23 particles with the screened vortex repulsion K₀(2r) in a periodic 2D cell

23 identical classical particles lie in a periodic cell of area 23, which is a 60° rhombus. They and their images interact by v(r) = K₀(2r). Enclose e₀, the least value of the energy per particle e.

Bounds, including those on the frustration, are rounded outwards (lower ones down, upper ones up). Gaps come from the printed bounds.

The edges are 5.153, 5.153, and the wave exp(2πik·x) with indices (n₁ n₂) has k² = q/19.919, where q = n₁² + n₂² − n₁n₂. Take Ewald's split v = s + w with s = ∫ exp(−τr²) exp(−1/τ) dτ/(2τ) over τ > π, and let a hat denote the Fourier transform. Then e = b + ½ Σ s(r) + ½ Σ m ŵ(k). The first sum is over a particle's partners and images, averaged over particles, and the second over k ≠ 0, with m = |Σ exp(2πik·x)|²/529. The constant is b = [ŵ(0) − w(0)]/2 = 0.355735. Both sums are nonnegative, so e₀ ≥ 0.3557.

A Bravais lattice fits if its reciprocal basis has integer indices with determinant ±23. The best found are:
basis | q | first three r (partners) | ½ Σ s | ½ Σ m ŵ | e, at most
(5 2) (1 5) | 19, 21 | 0.977 (2), 1.027 (2), 1.363 (2) | 0.00867 | 0.00936 | 0.37377
(1 4) (6 1) | 13, 31 | 0.808 (2), 1.248 (2), 1.399 (2) | 0.0185 | 0.0204 | 0.3947
(1 3) (8 1) | 7, 57 | 0.593 (2), 1.186 (2), 1.692 (2) | 0.075 | 0.086 | 0.517
(1 2) (12 1) | 3, 133 | 0.388 (2), 0.776 (2), 1.164 (2) | 0.2712 | 0.3122 | 0.940
The best of 304 numerical descents is lower by 0.00132. A particle's nearest partners average 0.26 at 0.95, 1.04 at 0.97–0.98, 0.26 at 1.00, 1.83 at 1.03–1.06, 0.26 at 1.10 and 0.26 at 1.12, and its verified energy gives e₀ ≤ 0.37245.

Following Delsarte and Yudin, move a function g(x) = Σ g_k cos(2πk·x)/23 from the first sum to the second. Both stay nonnegative if g lies below s summed over images and g_k ≥ −ŵ(k), and the bound rises by [g₀ − g(0)]/2. Linear programs find g, and Taylor bounds on boxes prove the inequality. Gaps are relative to the 0.0167 between b and the upper bound. Unused waves have g_k = 0, so their ½ Σ m ŵ is dropped, which is listed for the best trial on the same scale. The relaxed (dual) optimum can give an unused wave an impossible m ≤ −0.002, and the first with k² < 5.5 is named.
q up to | waves | lower bound | gap | dropped | violated | seconds
4 | 18 | 0.3568 | 94% | 52% | m(3 2) = −0.29 | 0.06
13 | 54 | 0.3618 | 64% | 48% | m(4 4) = −0.36 | 0.1
21 | 84 | 0.36563 | 41% | 7.4% | m(6 5) = −0.10 | 0.1
43 | 162 | 0.37021 | 13% | under 0.1% | m(7 7) = −0.16 | 0.1
64 | 240 | 0.37038 | 12% | under 0.1% | m(9 7) = −0.0036 | 0.2
100 | 366 | 0.37039 | 12% | under 0.1% | m(11 9) = −0.053 | 0.2
So 0.37039 ≤ e₀ ≤ 0.37245.

Some waves of the best certificate, with m averaged over those related by symmetry (uncertified; 0 means zero within the solvers' tolerance):
indices | number | q | k | ŵ | ŵ + g_k | m, relaxed | m, trial
(1 1) | 6 | 1 | 0.224 | 0.653 | 0.659 | 0 | 2×10⁻⁵
(2 1) | 6 | 3 | 0.388 | 0.286 | 0.284 | 0 | 0.0001
(2 2) | 6 | 4 | 0.448 | 0.204 | 0.200 | 0 | 3×10⁻⁶
(3 2) | 12 | 7 | 0.593 | 0.0848 | 0.0759 | 0 | 6×10⁻⁵
(3 3) | 6 | 9 | 0.672 | 0.0506 | 0.0410 | 0 | 0.0012
(4 2) | 6 | 12 | 0.776 | 0.0248 | 0.0158 | 0 | 7×10⁻⁵
(4 3) | 12 | 13 | 0.808 | 0.0198 | 0.0112 | 0 | 0.0028
(4 4) | 6 | 16 | 0.896 | 0.0103 | 0.00259 | 0 | 0.0042
(5 3) | 12 | 19 | 0.977 | 0.00548 | 0 | 0.0027 | 0.032
(5 4) | 12 | 21 | 1.027 | 0.00365 | 0 | 0.22 | 0.26
(5 5) | 6 | 25 | 1.120 | 0.00165 | 0 | 0.50 | 0.14
(6 3) | 6 | 27 | 1.164 | 0.00112 | 0 | 0.056 | 0.020
(6 4) | 12 | 28 | 1.186 | 0.000928 | 0 | 0.0058 | 0.045
(6 5) | 12 | 31 | 1.248 | 0.000526 | 9.3×10⁻⁵ | 0 | 0.049
Over all waves, and from unrounded values, the trial's ½ Σ (ŵ + g_k) m is 43% of the gap, with 9% from (4 3), and its pairs' s − g is the rest.

The infinite triangular crystal has e = 0.36994. This cell provably frustrates it, by between 0.00045 and 0.0026 per particle.